Glauber dynamics of the Blume–Capel model on the sawtooth chain

Every site of the sawtooth chain (each base site has 2 base bonds and 2 slanted bonds; each tip site has 2 slanted bonds) has a spin +, 0 or −. A configuration's weight has a factor 3/4 per base bond that is ++ or −− (its inverse if +−) and 3/2 per slanted bond that is ++ or −− (its inverse if +−). At rate 1 each site is redrawn given the rest. Bound the generator's least nonzero decay rate Δ, for all large periodic systems whose length is a multiple of 6 cells.

All bounds and ranges are rounded outwards (lower limits down, upper ones up). The percentage width comes from the printed bounds.

Dobrushin's bound. A one-site difference between two coupled copies heals at rate 1. It spreads to a neighbour no faster than its influence, the total variation by which it changes that neighbour's law. So Δ ≥ 1 − Σ influence. Throughout, outside neighbours are treated as independent, even if shared or adjacent, which only adds cases. A site's law, as one neighbour (the partner) changes, with one row for each value of its odds, up to symmetry:
other neighbours | odds +:0:− without the partner | odds if the partner is +, 0, − | influence (decimals rounded up)
base site, base bond (largest only):
base 0, slanted +− | 1:1:1 | 9:12:16, 1:1:1, 16:12:9 | 7/37
base 0, slanted +0 | 9:6:4 | 81:72:64, 9:6:4, 4:2:1 | 43/217
base +, slanted +− | 9:12:16 | 81:144:256, 9:12:16, 1:1:1 | 287/1443
base +, slanted +0 | 81:72:64 | 729:864:1024, 81:72:64, 9:6:4 | 0.1952
base +, slanted ++ | 729:432:256 | 6561:5184:4096, 729:432:256, 81:36:16 | 0.1949
base site, slanted bond (largest only):
base +−, slanted + | 9:6:4 | 81:36:16, 9:6:4, 1:1:1 | 110/399
base +0, slanted 0 | 9:12:16 | 81:72:64, 9:12:16, 1:2:4 | 60/217
base +0, slanted + | 81:72:64 | 729:432:256, 81:72:64, 9:12:16 | 0.2713
base ++, slanted 0 | 81:144:256 | 729:864:1024, 81:144:256, 9:24:64 | 0.2686
base ++, slanted + | 729:864:1024 | 6561:5184:4096, 729:864:1024, 81:144:256 | 0.2737
tip site, slanted bond:
slanted 0 | 1:1:1 | 9:6:4, 1:1:1, 4:6:9 | 5/19
slanted + | 9:6:4 | 81:36:16, 9:6:4, 1:1:1 | 110/399
With the largest influences rounded up, weighting base and tip sites 7:5 multiplies each term by the neighbour's weight over the site's, and 1 − max(2·0.1989 + (10/7)·110/399, (14/5)·60/217) gives Δ ≥ 0.208.

Pairs. Minus the generator is a sum H of projectors hₓ = 1 − (conditional average over site x), which commute unless adjacent, so H² ≥ H + Σ{h,h′} over bonds. Also {h,h′} ≥ −c(th + h′/t) for any t > 0, with c the two sites' maximal correlation given the rest. The largest distinct values:
bond | their odds without each other | joint weights | c²
base | 81:72:64, 81:72:64 | [[6561,7776,9216], [7776,6912,6144], [9216,6144,4096]] | 0.0354
base | 81:72:64, 1:1:1 | [[729,972,1296], [864,864,864], [1024,768,576]] | 0.0356
base | 81:72:64, 64:72:81 | [[2916,4374,6561], [3456,3888,4374], [4096,3456,2916]] | 0.0353
base | 1:1:1, 1:1:1 | [[9,12,16], [12,12,12], [16,12,9]] | 49/1369
slanted | 729:864:1024, 1:1:1 | [[6561,4374,2916], [5184,5184,5184], [4096,6144,9216]] | 0.0683
slanted | 81:72:64, 1:1:1 | [[729,486,324], [432,432,432], [256,384,576]] | 0.0688
slanted | 9:12:16, 1:1:1 | [[81,54,36], [72,72,72], [64,96,144]] | 0.0667
slanted | 1:1:1, 1:1:1 | [[9,6,4], [6,6,6], [4,6,9]] | 25/361
So c ≤ 7/37 on base bonds and 5/19 on slanted bonds. Then weighting base and tip sites 7:5 multiplies each term by the neighbour's weight over the site's, and 1 − max(2·7/37 + (10/7)·5/19, (14/5)·5/19) gives Δ ≥ 0.245.

Clusters. A semidefinite program shares the products in H² among the bonds and the connected sets of k sites, so that each set's Σb{h,h′} + Σah is ≥ 0 for every boundary. Then Δ ≥ 1 − Σa, summed over the sets that contain a site.
k | shapes | boundary cases | Δ ≥ (each a constant) | Δ ≥ (each a depends on the neighbours) | unknowns in the latter | seconds
2 | 2 | 165 | 0.251 | 0.296 | 99 | 0.3
3 | 4 | 1245 | 0.6389 | 0.6456 | 444 | 37
Without the positive products of non-neighbours, k = 3 gives 0.6456.

Upper bound. Δ ≤ ⟨H²⟩/⟨H⟩ for any test function. Take Σεₓuₓ, with u = 1, 0, −1 on +, 0, − and ε of one sign, of size 3:4 on base and tip sites. With dₓ = hₓuₓ, the ratio is 1 + 2Σ_bonds Re(ε*ε′)⟨dd′⟩/Σ_sites |ε|²⟨d²⟩. Each average lies between its extremes over all boundary conditions of a surrounding patch:
patch | ⟨d²⟩ base | ⟨d²⟩ tip | ⟨dd′⟩ base | ⟨dd′⟩ slanted | Δ ≤
7 sites (0.03 s) | 0.5891 to 0.5901 | 0.6097 to 0.6103 | 0.0999 to 0.1003 | −0.1481 to −0.1478 | 0.6492
10 sites (0.05 s) | 0.5898 to 0.5899 | 0.60996 to 0.61002 | 0.10012 to 0.10018 | −0.148 to −0.14797 | 0.6484
12 sites (0.2 s) | 0.58984 to 0.58986 | 0.609991 to 0.609998 | 0.100166 to 0.10017 | −0.147986 to −0.147983 | 0.6483
Per cell, the last is 1 + (18·0.10017 − 48·0.147983)/(9·0.58986 + 16·0.609998). So 0.6456 ≤ Δ ≤ 0.6483, a width of 0.42% of the upper bound.